Barta bounds for the 5gδ level of PO²²⁺ at R = 0.5

An electron in ℝ³ has H = −½Δ − 15/r_A − 8/r_B in atomic units, with A and B fixed 0.5 apart. With ξ = (r_A+r_B)/0.5 and η = (r_B−r_A)/0.5, 5gδ is ρ²e^(2iφ)f(ξ)g(η), in cylindrical ρ and φ, where f has no node and g has 2 nodes. We enclose its energy E without any integral.

Bounds are rounded outwards (lower ones down, upper ones up). Gaps come from the printed bounds.

For E = −8p², 2r_Ar_B(H−E) acts on fg as the sum of
X = −(ξ²−1)∂² − 6ξ∂ + p²(ξ²−1) − 11.5ξ and Y = −(1−η²)∂² + 6η∂ + p²(1−η²) − 3.5η.
X's lowest eigenvalue α and Y's third β grow with p and cancel at 5gδ, so α + β ≥ 0 at some p proves E ≥ −8p². Barta's inequality, applied between the nodes, keeps them within the ranges of Xf/f and Yg/g for trial functions with the right numbers of nodes. These ratios have poles unless Xf and Yg vanish at the nodes.

From below, take p = 1.159, t = (ξ−1)/(ξ+1) in [0,1), and f = (ξ+1)^(1.962) e^(−1.159ξ)h(t). Then Xf/f has the term (2.318×4.962 − 11.5)ξ ≥ 0.001916, and the rest is −10.4339 − 7.7734t − [t(1−t)²h″ + (3 − 2.712t − 4.924t²)h′]/h. Put h = exp(∫v dt) with v = 0.901. That makes the rest
−13.1369 − 6.1417t + 6.0601t² − 0.8118t³,
whose turning and end values are −13.1369 at t = 0, −14.8191 at 0.57 and −14.0303 at 1. Adding the ξ term's 0.001916, α ≥ −14.818.
Put g = (η+0.303)(η−0.455)exp(∫v dη) with v = ℓ + (η+0.303)(η−0.455)(−0.007 − 0.001η), where ℓ ≈ 0.3518 + 0.1105η has the least degree that makes Yg vanish at −0.303 and 0.455. Then Yg/g = 1.3433 − 3.5η − 1.3433η² − (1−η²)(0.2361 + 0.0651η + 0.0046η² − 0.0022η³ − 0.0002η⁴ + (1×10⁻⁵)η⁵ + (1×10⁻⁶)η⁶) + 6η(0.3528 + 0.1117η − 0.0068η² − 0.001η³) − (−13.7290 − 1.4686η − 0.4480η² + 0.0277η³ + 0.004η⁴), the last bracket coming from differentiating the factor (η+0.303)(η−0.455). That is
14.8361 + 0.0204η + 0.0062η² − 0.0014η³ − 0.0052η⁴ − 0.0022η⁵ − 0.0002η⁶ + (1×10⁻⁵)η⁷ + (1×10⁻⁶)η⁸,
whose turning and end values are 14.8203 at η = −1, 14.8538 at 0.96 and 14.8537 at 1. So β ≥ 14.820, α + β ≥ 0.002, and E ≥ −8(1.159)² ≥ −10.747. Here and below, coefficients are shown rounded, but each step and value uses the exact ones.

From above, take p = 1.1, and f = (ξ+1)^(2.22) e^(−1.1ξ)h(t). Then Xf/f has the term (2.2×5.22 − 11.5)ξ ≤ −0.016, and the rest is −11.544 − 9.368t − [t(1−t)²h″ + (3 − 1.96t − 5.44t²)h′]/h. Put h = exp(∫v dt) with v = 1.3. That makes the rest
−15.444 − 8.510t + 10.452t² − 1.69t³,
whose turning and end values are −15.444 at t = 0, −17.312 at 0.46 and −15.192 at 1. Adding the ξ term's −0.016, α ≤ −15.20.
Put g = (η+0.3)(η−0.45)exp(∫v dη) with v ≈ 0.350 + 0.020η, which makes Yg vanish at −0.3 and 0.45. Then Yg/g = 1.21 − 3.5η − 1.21η² − (1−η²)(0.143 + 0.014η + 0.0004η²) + 6η(0.350 + 0.020η) − (−14.036 − 1.408η − 0.081η²)
= 15.103 − 0.004η − 0.866η² + 0.014η³ + 0.0004η⁴,
whose turning and end values are 14.228 at η = −1, 15.103 at −0.002 and 14.248 at 1. So β ≤ 15.11, α + β ≤ −0.09, and E ≤ −8(1.1)² ≤ −9.68.

At p = 1.159, α's floor −14.818 becomes −18.21 without the coefficient 0.901. At p = 1.159, β's floor 14.820 becomes 12.79 with the node −0.303 at −0.353, 10.23 with the node −0.303 at −0.253, 9.52 with the node 0.455 at 0.405, 12.31 with the node 0.455 at 0.505, 14.777 without the coefficient −0.007 and 14.823 without the coefficient −0.001. A floor can rise here because the certificate's numbers were rounded. Without (ξ+1)^(1.962), Xf/f would fall like −4.546ξ and give no bound.

Tuning p, the nodes and the polynomials in the two exponents, of the listed degrees in t and η, gives these bounds on E. It starts from a fit to the finite-difference results below. The slack is how far the floors lie under α and β at the true p.
degrees | lower | upper | gap/(−E) | slack under α, β | time
0, 2 | −12.4 | −7.4 | 47% | 3, 0.02 | 70 ms
0, 3 | −12.4 | −7.4 | 47% | 3, 0.0006 | 90 ms
1, 4 | −10.74 | −9.99 | 7.0% | 0.06, 9×10⁻⁵ | 90 ms
1, 5 | −10.74 | −9.99 | 7.0% | 0.06, <10⁻⁶ | 0.1 s
2, 6 | −10.714 | −10.690 | 0.22% | 0.01, <10⁻⁶ | 0.1 s
3, 8 | −10.7072 | −10.7029 | 0.040% | 0.0007, <10⁻⁶ | 0.1 s
4, 10 | −10.70694 | −10.70664 | 0.0028% | 0.0002, <10⁻⁶ | 0.2 s

Finite differences, uncertified, give E ≈ −10.7068 and α = −β ≈ −14.83, with g vanishing at η ≈ −0.303 and 0.455.